Which importance score picks the best cubic operators

Example 1: PO at 2.65 Å (doublet), in cc-pVDZ

PO, with its nuclei 2.65 Å apart along z. We keep 11 electrons in 26 localized ROHF/cc-pVDZ orbitals of the doublet, and freeze 12 core electrons. Filled in Hartree–Fock: 1 = s(P), 2 = σ(P–O), 3 = πy(P–O), 4 = s(O), 5 = px(O). Half filled: 6 = px(P). Empty: 7 = σ*(P–O), 8 = πy*(P–O). Outer (empty, and beyond the valence shells): 9–17 = s, px, py, pz, dxy, dyz, dz², dxz, dx²−y² on P; 18–26 = s, px, py, pz, dxy, dyz, dz², dxz, dx²−y² on O.

H is the Hamiltonian in these orbitals, defined by its integrals rounded to doubles, and E₀ is its lowest doublet energy, in this finite basis and not the continuum. Energies are in millihartree, measured from the Hartree–Fock energy, rounded to −415.20386 hartree. Hartree–Fock means the solution that our iterations reach, which need not be the lowest. Bounds are proved, rounding errors included, and other numbers are only computed. The bounds are rounded outwards, and the windows between them come from the printed numbers. A solve can stop short of its optimum, usually by under 0.1 millihartree, so two solves of the same program can differ slightly.

A lower bound L comes from a semidefinite program that writes H − L as a sum of squares, plus terms that vanish at this electron number and spin. The P, Q and G conditions supply the squares O†O in which O is a sum of terms a_p a_q (P), of terms a†_p a†_q (Q), or of terms a†_p a_q and a constant (G). The T2′ condition supplies (C + u)†(C + u) + (C + v)(C + v)†, whose three-body parts cancel. Here C is a sum of cubic terms a†_p a_q a_r, and u and v are sums of single annihilators. We take the state with S_z = S, and use the terms of T2′ that change S_z by ½. The dual program minimizes the energy over one- and two-electron density matrices that give the vanishing terms a zero mean and no allowed square a negative one. No real state need have these relaxed density matrices. A square's mean is a quadratic form in its coefficients, so each condition says that this form's matrix has no negative eigenvalue. To write it, we normal-order the terms with respect to Hartree–Fock, and count distinct products of spin-orbital operators as orthonormal.

An upper bound comes from a trial state, for which we try two or more choices of orbitals and starting point, suggested by a rough solve with T2′, and keep the most promising. Apart from the bound, we compute the state's second-order perturbation correction, from a random sample of its terms if there are too many to sum.

A selected-CI trial state of about 500,000 determinants in atom-centred orbitals gives E₀ ≤ −510.4, and second-order perturbation theory would lower its energy by 1.4. P, Q and G give E₀ ≥ −617.2, so the window between the bounds is 106.8 wide.

The whole T2′ matrix has rows for 26³ = 17576 index triples pqr. It gives E₀ ≥ −523.2, a window of 12.8. We now start from no triples, and add them in batches. In each round every score below proposes the remaining triples that it ranks highest, we solve with each proposal, and we keep the one that gains most. The batches' sizes are drawn at random, first as 2% to 4% of all triples and then as 45% to 90% of those that we have, and rounded to one figure. We stop once we have 97% of the whole matrix's gain, or when the next batch, before rounding, would take us past 70% of its triples. The triples pqr and prq go together, with the larger of their scores. We work out the scores with energies in hartree, and add 10⁻⁷ d_p d_q d_r to break ties. Here d_p is how far the trial state's occupation of p lies from Hartree–Fock's, plus 1 if p is half filled, and Γ_ps,qr = Σ_στ ⟨a†_pσ a†_sτ a_rτ a_qσ⟩ is the two-electron density matrix.
- median change: the median of d_p, d_q and d_r.
- exchange: the exchange integral (pq|qp) times d_r.
- relaxed Γ: the sum of Γ_ps,qr² over s in the present relaxed density matrices, for p and s different from q and r.
- trial Γ: the sum of Γ_ps,qr² over s in the trial state, for p and s different from q and r.
- discrepancy: the sum over s of the squared difference between the present relaxed Γ_ps,qr and the trial state's.
- eigenvectors: the squared coefficient of the triple in the ten lowest eigenvectors of the whole T2′ matrix at the present relaxed density matrices, each weighted by the size of its eigenvalue, and averaged over pqr and prq.
- weighted eigenvectors: the triple's diagonal element in the whole T2′ matrix at the present relaxed density matrices, times its squared coefficient in the ten lowest eigenvectors, each weighted by the size of its eigenvalue, and averaged over pqr and prq.

In order of the orbitals, d = 0.066, 0.479, 0.862, 0.027, 0.027, 1.007, 0.483, 0.842, 0.006, 0.005, 0.007, 0.005, 0.011, 0.011, 0.012, 0.011, 0.011, 0.009, 0.016, 0.012, 0.010, 0.004, 0.003, 0.003, 0.004, 0.004.

Before trying a change, we find the lowest and the fifth-lowest eigenvalue of the enlarged T2′ matrix at the present relaxed density matrices, in thousandths. A negative eigenvalue is a violation, and any above −0.05 is shown as 0. For each proposal we also give its two highest triples, and its commonest patterns. A pattern such as e†ff says that p is an empty valence orbital and q and r are filled, and h is half filled, and o is outer.

Round 1, with a batch of at most 600 triples.
score | highest triples | patterns | lowest eigenvalue | fifth
median change | (6,6,6) (3,6,6) | f†fo 6.0%, f†ho 6.0%, h†fo 6.0% | −54.7 | −34.8
exchange | (24,24,6) (26,26,6) | o†fo 14%, o†eo 14% | −44.9 | −29.5
relaxed Γ | (2,7,7) (7,2,2) | o†ff 18%, f†oo 18%, f†eo 10% | −46.3 | −17.0
trial Γ | (3,8,8) (8,3,3) | o†ff 18%, f†oo 16%, f†eo 13% | −30.8 | −6.2
discrepancy | (4,5,4) (1,5,1) | o†ff 14%, f†fo 12%, f†ff 11% | −76.9 | −46.5
eigenvectors | (8,6,6) (2,7,2) | f†ff 9.7% | −86.6 | −59.1
weighted eigenvectors | (2,7,7) (6,6,6) | f†eo 11% | −88.2 | −60.0
Gains (here and below, from the unrounded bounds), largest first: weighted eigenvectors 15.0, eigenvectors 14.2, discrepancy 7.5, relaxed Γ 5.9, trial Γ 5.5, exchange 4.1, median change 1.2.
The best proposal makes 600 triples and gives E₀ ≥ −602.2, a window of 91.8.

Round 2, with a batch of at most 300 triples.
score | highest triples | patterns | lowest eigenvalue | fifth
median change | (4,6,6) (6,19,6) | o†fh 12%, f†ho 11%, h†fo 11% | −6.0 | −2.3
exchange | (24,24,6) (26,26,6) | o†fo 24%, o†eo 24%, o†ho 16% | −6.9 | −5.2
relaxed Γ | (17,1,1) (13,1,1) | o†ff 27%, f†oo 23% | −9.7 | −5.0
trial Γ | (5,19,19) (19,5,4) | o†ff 23%, f†oo 15%, f†eo 10% | −11.1 | −4.0
discrepancy | (1,5,1) (4,5,4) | o†ff 20%, f†fo 19% | −12.1 | −6.1
eigenvectors | (1,8,1) (1,8,3) | o†fo 20%, f†fo 18%, e†fo 10% | −20.2 | −7.7
weighted eigenvectors | (3,4,3) (1,8,3) | f†fo 19%, f†oo 17%, f†eo 11% | −22.7 | −7.5
Gains, largest first: weighted eigenvectors 12.0, eigenvectors 10.3, relaxed Γ 9.9, trial Γ 8.2, discrepancy 5.8, exchange 3.9, median change 0.94.
The best proposal makes 899 triples and gives E₀ ≥ −590.3, a window of 79.9.

Round 3, with a batch of at most 600 triples.
score | highest triples | patterns | lowest eigenvalue | fifth
median change | (6,19,6) (19,6,6) | o†fe 9.0% | −3.7 | −2.7
exchange | (24,24,6) (26,26,6) | o†fo 17%, o†eo 15%, o†ho 10% | −6.6 | −4.2
relaxed Γ | (17,1,1) (16,1,1) | o†ff 25%, f†oo 16%, o†fe 14% | −8.4 | −5.0
trial Γ | (19,5,4) (18,5,4) | o†ff 22%, f†oo 18%, o†fe 13% | −8.1 | −4.9
discrepancy | (4,5,4) (4,4,3) | o†ff 21%, f†fo 18% | −7.5 | −3.9
eigenvectors | (13,13,2) (17,13,6) | o†fo 24%, o†eo 16%, o†ho 11% | −7.1 | −6.0
weighted eigenvectors | (7,13,7) (8,13,8) | f†fo 14% | −10.2 | −7.0
Gains, largest first: relaxed Γ 19.8, trial Γ 16.2, weighted eigenvectors 10.1, discrepancy 8.1, eigenvectors 6.6, exchange 5.2, median change 2.2.
The best proposal makes 1499 triples and gives E₀ ≥ −570.5, a window of 60.1.

Round 4, with a batch of at most 700 triples.
score | highest triples | patterns | lowest eigenvalue | fifth
median change | (6,19,6) (19,6,6) | e†eo 14% | −7.2 | −3.8
exchange | (24,24,6) (26,26,6) | o†fo 19%, o†eo 17%, o†ho 13% | −5.8 | −4.5
relaxed Γ | (5,20,20) (20,5,5) | f†oo 24%, o†fe 15%, o†ff 13% | −5.8 | −3.8
trial Γ | (26,8,4) (4,26,3) | f†oo 23%, f†fo 11%, o†fe 11% | −4.8 | −2.7
discrepancy | (4,5,4) (4,4,3) | f†fo 20%, o†fe 12%, f†oo 11% | −5.7 | −3.9
eigenvectors | (4,5,5) (4,4,4) | o†fo 38%, o†eo 20%, o†ho 12% | −8.0 | −6.1
weighted eigenvectors | (7,13,7) (6,13,6) | f†fo 16%, f†oo 11% | −10.1 | −5.9
Gains, largest first: relaxed Γ 23.0, discrepancy 18.6, exchange 17.5, median change 12.6, trial Γ 12.6, eigenvectors 10.8, weighted eigenvectors 9.5.
The best proposal makes 2198 triples and gives E₀ ≥ −547.5, a window of 37.1.

Round 5, with a batch of at most 2000 triples.
score | highest triples | patterns | lowest eigenvalue | fifth
median change | (6,19,6) (19,6,6) | f†fo 27%, e†fo 12% | −4.7 | −3.6
exchange | (24,24,6) (26,26,6) | o†fo 27%, o†eo 22%, o†ho 14% | −7.6 | −5.8
relaxed Γ | (22,8,7) (25,8,7) | f†oo 23% | −5.3 | −3.6
trial Γ | (4,26,3) (5,24,24) | f†oo 18%, o†fo 17%, f†fo 11% | −4.6 | −3.3
discrepancy | (4,5,4) (4,4,3) | f†oo 15%, f†fo 15%, o†fo 11% | −7.5 | −5.9
eigenvectors | (4,5,5) (4,4,4) | o†fo 36%, o†eo 19%, o†oo 17% | −8.4 | −6.7
weighted eigenvectors | (5,13,5) (7,13,7) | o†fo 17%, f†fo 14%, o†eo 10% | −8.4 | −6.9
Gains, largest first: exchange 15.8, weighted eigenvectors 15.2, discrepancy 14.7, eigenvectors 14.5, relaxed Γ 10.8, median change 9.7, trial Γ 9.7.
The best proposal makes 4197 triples and gives E₀ ≥ −531.7, a window of 21.3.

Round 6, with a batch of at most 3000 triples.
score | highest triples | patterns | lowest eigenvalue | fifth
median change | (6,19,6) (19,6,6) | f†fo 20%, o†fo 18% | −2.1 | −1.0
exchange | (11,14,7) (14,11,7) | o†fo 26%, o†oo 22%, f†fo 12% | −2.0 | −1.3
relaxed Γ | (5,14,13) (23,5,5) | f†oo 22%, o†fo 18% | −2.3 | −1.4
trial Γ | (5,24,24) (7,26,2) | f†oo 19%, o†fo 19%, o†oo 14% | −2.2 | −1.3
discrepancy | (1,19,1) (2,5,1) | o†fo 20%, f†oo 20%, f†fo 13% | −2.4 | −1.5
eigenvectors | (4,5,5) (18,19,5) | o†oo 37%, o†fo 36%, o†eo 11% | −2.6 | −1.7
weighted eigenvectors | (4,5,5) (7,13,8) | o†fo 25%, o†oo 22%, f†fo 11% | −2.8 | −1.8
Gains, largest first: weighted eigenvectors 6.7, discrepancy 6.0, relaxed Γ 5.9, trial Γ 5.7, exchange 5.2, eigenvectors 5.2, median change 5.0.
The best proposal makes 7197 triples and gives E₀ ≥ −525.0, a window of 14.6.

So 41% of the triples gain 92.2 of the possible 94.0, or 98%.

Example 2: NaO at 2.70 Å (doublet), in cc-pVDZ

The definitions and methods carry over from above, with every symbol now referring to this example.

NaO, with its nuclei 2.70 Å apart along z. We keep 7 electrons in 26 localized ROHF/cc-pVDZ orbitals of the doublet, and freeze 12 core electrons. Filled in Hartree–Fock: 1 = s(O), 2 = px(O), 3 = py(O). Half filled: 4 = pz(O). Empty: 5 = sp(Na), 6 = px(Na), 7 = py(Na), 8 = sp′(Na). Outer (empty, and beyond the valence shells): 9–17 = s, px, py, pz, dxy, dyz, dz², dxz, dx²−y² on Na; 18–26 = s, px, py, pz, dxy, dyz, dz², dxz, dx²−y² on O.

Energies are in millihartree, measured from the Hartree–Fock energy, rounded to −236.61227 hartree.

A selected-CI trial state of about 200,000 determinants in natural orbitals gives E₀ ≤ −198.3, and second-order perturbation theory would lower its energy by 0.02. P, Q and G give E₀ ≥ −241.1, so the window between the bounds is 42.8 wide.

The whole T2′ matrix has rows for 26³ = 17576 index triples pqr. It gives E₀ ≥ −200.4, a window of 2.1. We now start from no triples, and add them in batches.
- least change: the least of d_p, d_q and d_r.
- product: d_p d_q d_r.
- occupied annihilators: how many of q and r are occupied in Hartree–Fock.
- integrals: the sum of (pq|sr)² over s ≠ r.

In order of the orbitals, d = 0.022, 0.048, 1.017, 1.839, 0.085, 0.017, 0.006, 0.044, 0.006, 0.000, 0.000, 0.009, 0.000, 0.003, 0.002, 0.005, 0.000, 0.008, 0.019, 0.011, 0.015, 0.004, 0.003, 0.004, 0.004, 0.004.

Round 1, with a batch of at most 500 triples.
score | highest triples | patterns | lowest eigenvalue | fifth
least change | (4,4,4) (3,4,4) | f†fe 11%, e†fe 10% | −0.4 | −0.1
product | (4,4,4) (3,4,4) | f†ho 7.2%, h†fo 7.2%, o†fh 7.2% | −1.4 | −0.5
occupied annihilators | (4,4,4) (3,4,4) | o†ff 32%, o†fh 22% | −2.9 | −2.5
integrals | (1,3,1) (1,2,1) | o†fo 16%, f†fo 14%, o†oo 14% | −5.7 | −2.0
discrepancy | (2,4,2) (4,4,2) | f†fo 16% | −5.0 | −2.2
weighted eigenvectors | (4,4,1) (4,4,4) | f†oo 14%, f†fo 12% | −13.3 | −3.3
Gains (here and below, from the unrounded bounds), largest first: occupied annihilators 23.3, weighted eigenvectors 6.9, integrals 4.3, discrepancy 3.2, product 0.34, least change 0.00.
The best proposal makes 500 triples and gives E₀ ≥ −217.9, a window of 19.6.

Round 2, with a batch of at most 400 triples.
score | highest triples | patterns | lowest eigenvalue | fifth
least change | (4,5,5) (3,5,5) | e†fe 14%, f†fe 12% | −3.0 | −1.4
product | (4,5,5) (3,9,4) | h†eo 9.5%, e†ho 9.5%, o†he 9.5% | −1.8 | −1.3
occupied annihilators | (3,9,4) (4,9,3) | f†fo 13%, e†ho 12%, o†he 12% | −2.0 | −1.3
integrals | (24,24,4) (26,26,3) | o†fo 21%, f†fo 20%, o†oo 19% | −4.2 | −1.5
discrepancy | (2,5,2) (4,5,2) | f†fo 22% | −4.4 | −2.0
weighted eigenvectors | (2,19,2) (2,20,2) | f†fo 18%, f†oo 15% | −10.5 | −2.1
Gains, largest first: integrals 4.9, weighted eigenvectors 4.6, discrepancy 3.0, least change 2.9, occupied annihilators 2.5, product 2.3.
The best proposal makes 899 triples and gives E₀ ≥ −213.0, a window of 14.7.

Round 3, with a batch of at most 500 triples.
score | highest triples | patterns | lowest eigenvalue | fifth
least change | (4,5,5) (3,5,5) | e†fe 11% | −2.4 | −1.2
product | (4,5,5) (3,9,4) | h†eo 9.6%, e†ho 9.6%, o†he 9.6% | −2.8 | −1.0
occupied annihilators | (3,9,4) (4,9,3) | e†ho 13%, o†he 13% | −2.8 | −1.2
integrals | (21,21,7) (18,18,6) | o†oo 31%, o†fo 19%, f†oo 14% | −2.2 | −0.5
discrepancy | (2,5,2) (4,5,2) | f†fo 13%, f†eo 12% | −4.3 | −1.2
weighted eigenvectors | (2,5,2) (5,5,1) | f†eo 15%, f†oo 13% | −8.0 | −1.8
Gains, largest first: weighted eigenvectors 4.0, integrals 3.4, occupied annihilators 2.9, least change 2.8, product 2.7, discrepancy 2.7.
The best proposal makes 1399 triples and gives E₀ ≥ −208.9, a window of 10.6.

Round 4, with a batch of at most 1000 triples.
score | highest triples | patterns | lowest eigenvalue | fifth
least change | (3,5,5) (2,5,3) | o†eo 13% | −1.5 | −0.7
product | (3,9,4) (3,16,4) | o†ho 15% | −1.6 | −0.8
occupied annihilators | (3,9,4) (3,16,4) | o†ho 21%, o†fo 14%, o†he 10% | −1.7 | −0.8
integrals | (21,21,7) (18,18,6) | o†oo 31%, o†fo 20% | −1.6 | −0.8
discrepancy | (3,7,1) (2,6,1) | f†oo 15%, o†fe 14%, f†eo 10% | −2.1 | −1.0
weighted eigenvectors | (3,25,3) (2,23,2) | f†oo 16% | −3.3 | −1.4
Gains, largest first: integrals 4.3, weighted eigenvectors 3.9, occupied annihilators 3.3, discrepancy 3.0, product 2.9, least change 2.5.
The best proposal makes 2398 triples and gives E₀ ≥ −204.6, a window of 6.3.

Round 5, with a batch of at most 2000 triples.
score | highest triples | patterns | lowest eigenvalue | fifth
least change | (3,5,5) (2,5,3) | o†eo 15% | −1.8 | −0.7
product | (3,9,4) (3,16,4) | o†ho 16%, o†fo 13% | −2.0 | −0.8
occupied annihilators | (3,9,4) (3,16,4) | o†fo 26%, o†ho 20%, e†fo 13% | −2.1 | −0.9
integrals | (10,9,6) (9,11,7) | o†oo 24%, o†eo 16%, o†fo 11% | −1.5 | −0.5
discrepancy | (7,5,3) (7,8,3) | f†oo 13%, o†fo 11%, o†fe 11% | −2.1 | −1.0
weighted eigenvectors | (2,23,2) (5,22,4) | e†oo 12% | −2.8 | −1.2
Gains, largest first: weighted eigenvectors 3.3, occupied annihilators 2.9, discrepancy 2.9, integrals 2.6, product 2.5, least change 1.5.
The best proposal makes 4397 triples and gives E₀ ≥ −201.3, a window of 3.0.

So 25% of the triples gain 39.8 of the possible 40.7, or 98%.